Which solvable potential comes closest to a linear potential with an exponential centre?

In the continuum in three dimensions, H = −∇² + V(r) (ħ = 1, mass ½), with V(r) = r + e^(−3r). With n radial nodes, bound the levels (n = 0, ℓ = 0), (n = 0, ℓ = 1), (n = 1, ℓ = 1) and (n = 2, ℓ = 0) by pointwise comparison with solvable potentials. Errors, in brackets, are relative to the kinetic energy.

Bounds are rounded outwards (lower ones down, upper ones up). Errors and the gap come from the printed numbers.

Let U be V plus the centrifugal term. If U − W ≥ c everywhere, min–max puts each level above c plus W's level, and U − W ≤ c puts it below. Each c is proved in interval arithmetic, for rounded parameters. Only some of the forms tried are listed. On each side the last is the best, leaving aside any that barely improves on a simpler one. Errors are measured from the middle of the node count's interval.

For n = 0, ℓ = 0, U = r + e^(−3r), and a validated node count gives 2.3782 < E < 2.3783, with a kinetic energy near 0.751.
- The Coulomb form, W = s(s − 1)/r² − b/r, has the level −b²/(2n + 2s)². With s = 1 and b = 1.56: W = −1.56/r and U − W ≥ 2.5201, tightest at r ≈ 1.3. Adding −(1.56/2)² ≈ −0.6084 gives E ≥ 1.911 (62%).
- The Pöschl–Teller form, W = α²s(s − 1)/sinh²(αr) − α²b(b + 1) sech²(αr), has the level −α²(b − s − 2n)² if b > s + 2n. With α = 0.36, s = 1 and b = 4.86: W = −3.69095616 sech²(0.36r) and U − W ≥ 4.2866, tightest at r ≈ 0.66 and 2.2. Adding −(0.36·3.86)² ≈ −1.9310 gives E ≥ 2.355 (3.1%).
- From below, the search found no gain from moving s away from 1 in the Coulomb form.
- The oscillator form, W = s(s − 1)/r² + b²r², has the level b(4n + 2s + 1). With s = 1 and b = 0.5: W = 0.25r² and U − W ≤ 1.0026, tightest at r ≈ 0 and 2.0. Adding 0.5·3 ≈ 1.5000 gives E ≤ 2.503 (17%).
- Pseudoharmonic, with s = 1.01 and b = 0.542: W = 0.0101/r² + 0.293764r² and U − W ≤ 0.8538, tightest at r ≈ 1.7. Adding 0.542·3.02 ≈ 1.6368 gives E ≤ 2.491 (15%).
The gap is 18%. This is how far the two best curves lie from U:
r | 0.42 | 0.87 | 1.5 | 2.3 | 3.2
probability inside r | 2% | 15% | 49% | 84% | 98%
Pöschl–Teller, below | 0.025 | 0.008 | 0.018 | 0.002 | 0.132
pseudoharmonic, above | 0.259 | 0.146 | 0.008 | 0.109 | 0.663

For n = 0, ℓ = 1, U = r + e^(−3r) + 2/r², and a validated node count gives 3.3694 < E < 3.3695, with a kinetic energy near 1.11.
- Coulomb, with s = 2 and b = 4.01: W = 2/r² − 4.01/r and U − W ≥ 4.007, tightest at r ≈ 2.0. Adding −(4.01/4)² ≈ −1.005 gives E ≥ 3.00 (33%).
- Pöschl–Teller, with α = 0.25, s = 1.92 and b = 8.58: W = 0.1104/sinh²(0.25r) − 5.137275 sech²(0.25r) and U − W ≥ 6.1236, tightest at r ≈ 1.3 and 2.9. Adding −(0.25·6.66)² ≈ −2.7722 gives E ≥ 3.351 (1.7%).
- Oscillator, with s = 2 and b = 0.464: W = 2/r² + 0.215296r² and U − W ≤ 1.163, tightest at r ≈ 2.3. Adding 0.464·5 ≈ 2.320 gives E ≤ 3.49 (11%).
- The trigonometric Rosen–Morse form, W = s(s − 1)α²/sin²(αr) − bα cot(αr), has the level −b²/(2n + 2s)² + α²(n + s)² inside a wall at π/α. With α = 0.47, s = 2.63 and b = 4.41: W = 0.94697621/sin²(0.47r) − 2.0727 cot(0.47r) and U − W ≤ 2.5867, tightest at r ≈ 1.3 and 3.0. Adding 1.2361² − (4.41/5.26)² ≈ 0.8250 gives E ≤ 3.412 (3.8%).

For n = 1, ℓ = 1, U = r + e^(−3r) + 2/r², and a validated node count gives 4.8929 < E < 4.8930, with a kinetic energy near 1.62.
- Coulomb, with s = 2 and b = 6.82: W = 2/r² − 6.82/r and U − W ≥ 5.223, tightest at r ≈ 2.6. Adding −(6.82/6)² ≈ −1.292 gives E ≥ 3.93 (59%).
- Pöschl–Teller, with α = 0.2, s = 1.91 and b = 12.5: W = 0.069524/sinh²(0.2r) − 6.75 sech²(0.2r) and U − W ≥ 7.8076, tightest at r ≈ 1.2 and 4.1. Adding −(0.2·8.59)² ≈ −2.9515 gives E ≥ 4.856 (2.3%).
- Oscillator, with s = 2 and b = 0.381: W = 2/r² + 0.145161r² and U − W ≤ 1.723, tightest at r ≈ 3.4. Adding 0.381·9 ≈ 3.429 gives E ≤ 5.16 (16%).
- Trigonometric Rosen–Morse, with α = 0.38, s = 2.88 and b = 6.3: W = 0.78183936/sin²(0.38r) − 2.394 cot(0.38r) and U − W ≤ 3.4717, tightest at r ≈ 1.3 and 4.3. Adding 1.4744² − (6.3/7.76)² ≈ 1.5147 gives E ≤ 4.987 (5.8%).

For n = 2, ℓ = 0, U = r + e^(−3r), and a validated node count gives 5.5428 < E < 5.5429, with a kinetic energy near 1.83.
- Pöschl–Teller, with α = 0.2, s = 0.98 and b = 13.1: W = −0.000784/sinh²(0.2r) − 7.3884 sech²(0.2r) and U − W ≥ 8.0952, tightest at r ≈ 0.62 and 4.7. Adding −(0.2·8.12)² ≈ −2.6374 gives E ≥ 5.457 (4.7%).
- Oscillator, with s = 1 and b = 0.358: W = 0.128164r² and U − W ≤ 1.951, tightest at r ≈ 3.9. Adding 0.358·11 ≈ 3.938 gives E ≤ 5.89 (19%).
- Trigonometric Rosen–Morse, with α = 0.4, s = 1.93 and b = 4.79: W = 0.287184/sin²(0.4r) − 1.916 cot(0.4r) and U − W ≤ 3.779, tightest at r ≈ 0.80 and 4.9. Adding 1.572² − (4.79/7.86)² ≈ 2.100 gives E ≤ 5.88 (18%).

By these comparisons, the step from (n = 1, ℓ = 1) up to (n = 2, ℓ = 0) is between 0.47 and 1.03, which proves their order.